A sum of squares for a multi-spin Ising model in a transverse field on an infinite sawtooth chain

Each site has a spin ½ with Pauli matrices X, Y, Z, and a string is a product of these. H is the sum of h over all shifts of the site numbers by multiples of 2. Enclose the ground-state energy per cell, e₀, for
  (a) h = −Z₁Z₂Z₃ − 5X₁ − 5X₂
  (b) h = −2Z₁Z₂Z₃ − 3X₁ − 4X₂

Bounds are rounded outwards (lower ones down, upper ones up). Unless stated otherwise, percentages come from the rounded numbers as printed.

(a) Giving each term its own lowest eigenvalue, e₀ ≥ −11. The aim is to write the energy as a constant plus squares A†A, whose means cannot be negative. H is unchanged by shifts. Average the ground state over them, and write ≃ between operators that then have equal means. In A†A, two strings with real coefficients leave a cross term only if they commute, and a relative factor i reverses that. Take
  A₁ = 10 − Z₁Z₂Z₃ − 5X₁ − 5X₂
    A₁² = 151 − 20Z₁Z₂Z₃ − 100X₁ − 100X₂ + 50X₁X₂
Let W = A₁², and compare it with the energy term by term:
operator | coefficient in W | in 20h
Z₁Z₂Z₃ | −20 | −20
X₁ | −100 | −100
X₂ | −100 | −100
X₁X₂ | 50 | 0
1 | 151 | 0
So 20h ≃ W − 151 − 50X₁X₂. As ⟨W⟩ ≥ 0 and no string's mean exceeds 1 in size, e₀ ≥ (−151 − 50)/20 = −10.05.

For an upper bound, take the state with X₁ = X₂ = 1, repeated every two sites. Only products of the fixed strings have nonzero means, so ⟨Z₁Z₂Z₃⟩ = 0. This gives ⟨h⟩ = −5 − 5 = −10.

Hence −10.05 ≤ e₀ ≤ −10, a gap of 0.50% of the trial energy's depth below the spectrum's mean (at 0). A ring of 12 sites gives −10.033 (uncertified).

(b) Term by term, e₀ ≥ −9. Average as before. Take
  A₁ = 6 − 2Z₁Z₂Z₃ − 6X₂ + iZ₁Z₂Y₃
    A₁†A₁ = 77 − 24Z₁Z₂Z₃ − 72X₂ − 4X₃ − 12Z₁Y₂Y₃ ≃ 77 − 24Z₁Z₂Z₃ − 72X₂ − 4X₁ − 12Z₁Y₂Y₃
  A₂ = 4 − 4X₃ − iZ₁Y₂Z₃ − iY₃Z₄Z₅
    A₂†A₂ = 34 − 32X₃ + 8Z₁Y₂Y₃ − 8Z₃Z₄Z₅ ≃ 34 − 32X₁ + 8Z₁Y₂Y₃ − 8Z₁Z₂Z₃
Let W = 2A₁†A₁ + 3A₂†A₂:
operator | in W | in 36h
Z₁Z₂Z₃ | 2·(−24) + 3·(−8) = −72 | −72
X₁ | 2·(−4) + 3·(−32) = −104 | −108
X₂ | 2·(−72) = −144 | −144
Z₁Y₂Y₃ | 2·(−12) + 3·8 = 0 | 0
1 | 2·77 + 3·34 = 256 | 0
So 36h ≃ W − 256 − 4X₁. Thus e₀ ≥ (−256 − 4)/36 = −65/9 ≥ −7.2223.

For an upper bound, start from the state with X₁ = X₂ = 1, repeated every two sites. With c = cos θ and s = sin θ, U = exp(iθG/2) has U†PU = cP + i·sPG if P anticommutes with G. Apply U, with all its repeats, for
  G = Z₁Y₂Z₃, c₁ = 40/41, s₁ = 9/41
Only products of the fixed strings have nonzero means in the starting state, so ⟨Z₁Z₂Z₃⟩ = s₁ = 9/41, ⟨X₁⟩ = c₁² = 1600/1681, ⟨X₂⟩ = c₁ = 40/41. This gives ⟨h⟩ = −2·(9/41) − 3·(1600/1681) − 4·(40/41) ≤ −7.1969.

Hence −7.2223 ≤ e₀ ≤ −7.1969, a gap of 0.35% of the trial energy's depth below the spectrum's mean (at 0). A ring of 12 sites gives −7.200. Of the unrounded lower bound's slack in that ring, in shares rounded to add up, the squares in turn hold 37%, 44%, and the leftover terms 19%.